Ground state of 24 particles with the Yukawa repulsion exp(−0.5r)/r in a 3D harmonic trap

24 identical classical particles move in 3 dimensions, each with the energy U = ρ²/2 at distance ρ from the centre. Each of the 276 pairs adds v = exp(−0.5r)/r, with r the straight-line distance. Enclose the lowest energy E₀ over all configurations.

Bounds are rounded outwards (lower ones down, upper ones up). Gaps come from the printed bounds.

The tangent in r² at r = 2.5 gives v ≥ 0.24352 − 0.020629r² (rounded outwards). As Σ_pairs r² ≤ 24 Σρ², each particle is left with U − 0.495096ρ² ≥ 0, and E₀ ≥ 67.2.

The best of 600 numerical descents (point group Cs), with its particles grouped by ρ, and with distances and energies from the unrounded positions:
particles | ρ | nearest r | ΣU | Σv within
2 | 0.57 to 0.58 | 1.148 | 0.330 | 0.491
22 | 1.88 to 1.99 | 1.39 to 1.47 | 40.732 | 31.404
Pairs between rows add 8.804. The total, verified and rounded up, gives E₀ ≤ 81.761.

Let K(x, x′) = Σ_m K_m(ρ, ρ′) P_m(cos γ), with Legendre polynomials of the angle γ at the centre. If each K_m is a positive semidefinite form in a few functions of ρ, then Σ_ij K, with i = j included, is a sum of squares. Subtracting it and sharing the one-body terms among the pairs gives E₀ ≥ 276 min [v − 2K(x, x′) + W(x) + W(x′)] with W = [U − K(x, x)]/23. With functions adapted to the trial configuration above, a semidefinite program picks K at sampled positions, and the minimum is then bounded rigorously on small cells, and far out by the growth of U. Its dual, the relaxed optimum, is a pair distribution that no configuration need have. The table gives its (uncertified) particle count and mean ρ in zones cut midway between the rows above. Gaps are relative to 24a|v′(a)| = 14.3, with a = 1.41 the median nearest distance.
functions for m = 0, 1, … | relaxed optimum | lower bound | gap | seconds
3 1 1 1 | 1.6 at 0.85, 22.4 at 1.72 | 74.48 | 51% | 5.5
4 2 2 1 1 1 | 0.51 at 0.25, 23.49 at 1.82 | 79.94 | 13% | 7.5
5 3 3 2 2 1 1 | 1.4 at 0.34, 22.6 at 1.89 | 81.518 | 1.7% | 5.7
6 4 3 3 2 2 2 1 1 1 | 2.32 at 0.66, 21.68 at 1.93 | 81.650 | 0.78% | 6.3
6 5 4 4 3 3 2 2 2 1 1 1 1 | 2.22 at 0.63, 21.78 at 1.93 | 81.665 | 0.67% | 7.1

A harmonic costs nothing on a thin shell where its own sum vanishes. On the trial's largest row, the unrounded angles give Σ_ij P_m(cos γ) = 0.0001, 0.04, 0.05, 0.04, 0.005, 0.2, 9.15, 83.04, 61.45, 1.99, 3.23, 12.56 for m = 1 to 12. Of the best kernel's gap of 0.096 (with shares from unrounded values), 27% is the trial's Σ_ij K, led by m = 7 (16%) and m = 3 (3%). Passing from sampled positions to whole cells loses 18%, and the rest is pairs above the minimum.

The number n of particles with ρ < 1.25 is 2 in the trial and 2.22 in the best kernel's relaxed optimum. Once n is fixed, pairs with two, one or no particles there can have separate minima. For n = 2 a new kernel gives 1 × 0.2805823 + 44 × 0.2959704 + 231 × 0.2959949 ≥ 81.678. One more kernel is made for n = 0 to 1 together and one for n = 3 to 24 together (21 s in all), and each n takes the best bound from any kernel, the earlier ones included:
n | E, at least
0 | 81.932
1 | 81.777
2 | 81.678
3 | 81.697
4 | 81.751
5 to 24 | 81.808
Bounds above 81.761 rule out all but n = 2 to 4 for a ground state. In all, 81.678 ≤ E₀ ≤ 81.761, a gap of 0.58% against the tangent's 102%.